Exactly solvable pieces for the mixed-spin (1/2, 5/2) Heisenberg model on the rhombus-decorated honeycomb lattice

Spins 1/2 (A sites) and 5/2 (B sites) sit on the infinite honeycomb lattice with every bond replaced by two paths of two bonds. Its 2D cell has eight sites (A1, A2, B1 to B6), and B1(1,0) is B1 shifted by (1,0) cells. Each cell's twelve bonds are equivalent, with J = 1: A1–B1, A1–B2, A1–B3, A1–B4, A1–B5, A1–B6, A2–B1(1,0), A2–B2(1,0), A2–B3, A2–B4(0,1), A2–B5, A2–B6(0,1).
H = Σ J Sᵢ·Sⱼ counts each bond once, with ħ = 1. Bound the ground-state energy per site, e.

Decimal bounds are rounded outwards (lower ones down, upper ones up). Gaps and percentages come from the printed numbers.

Let c be the mean of ⟨S·S⟩ over the bonds. There are 3/2 bonds per site, so e = (3/2)c. An operator inequality on a small piece, averaged over its symmetry copies, constrains c in any state. Minimizing e under such constraints gives a lower bound. A piece's sites are numbered as listed, and a sum of spins shares its letter with its quantum number.

Single bonds allow −7/4 ≤ c ≤ 5/4 for spins 1/2 and 5/2, so e ≥ −21/8, with the optimum c = −7/4.

Stars.
(a) On the six-arm star {A1, B1, B2, B3, B4, B5, B6}, K = S₂+…+S₇ and T = S₁+K give S₁·K = (1/2)T(T+1) − (1/2)K(K+1) − 3/8, with minimum −8 at (K, T) = (15, 29/2) (next −15/2 at (14, 27/2), then −7 at (13, 25/2)). Its six bonds give 6c ≥ −8, which the last optimum's −21/2 violates.
By (a), e = (1/4)(6c) ≥ −2, now at c = −4/3.

Complete multipartite pieces.
(b) On the square {A1, A2, B3, B5} (opposite corners first), K = S₁+S₂, L = S₃+S₄ and T = K+L give K·L = (1/2)T(T+1) − (1/2)L(L+1) − (1/2)K(K+1), with minimum −6 at (K, L, T) = (1, 5, 4) (next −5 at (1, 4, 3)). Its four bonds give 4c ≥ −6, which the last optimum's −16/3 satisfies.
They gain nothing, as c = −4/3 still satisfies the one inequality kept for these pieces.

Trial states give upper bounds.
Put B1, B2, B3, B4, B5 and B6 down and A1 and A2 up in every cell. Then 12 of 12 bonds are antiparallel, so c = −5/4 and e ≤ −15/8 = −1.875.
On each antiparallel bond, with i up and j down, now apply exp(−2iθ SˣᵢSʸⱼ), and write s = sin θ, u = cos θ. These gates commute, and a partner of spin S shortens a site's mean spin by u^(2S). Summing 2S over a site's partners gives m = 30 (A1, A2) and 2 (B1, B2, B3, B4, B5, B6). With g = uᵐ⁻¹, a gated bond's ⟨S·S⟩ is multiplied by gᵢgⱼ + s(gᵢ + gⱼ):
  c = −(5/4)u³⁰ − (5/4)su − (5/4)su²⁹
At s = 0.06, c ≈ −1.3302 and e ≤ −1.9953.

Each row keeps the pieces above it, except in the last column. Gaps run from the exact fractions above to the −1.9953 of the gated state, relative to its magnitude.
pieces added | inequalities kept for these pieces (the strongest for each left side) | e ≥ | gap | e ≥ from these and single bonds
single bonds | 2 | −2.6250 | 32% | −2.6250
stars | 1 | −2.0000 | 0.24% | −2.0000
complete multipartite pieces | 1 | −2.0000 | 0.24% | −2.2500
The last column also rests on:
  for complete multipartite pieces, e = (3/8)(4c) ≥ −9/4

So −2.0000 ≤ e ≤ −1.9953.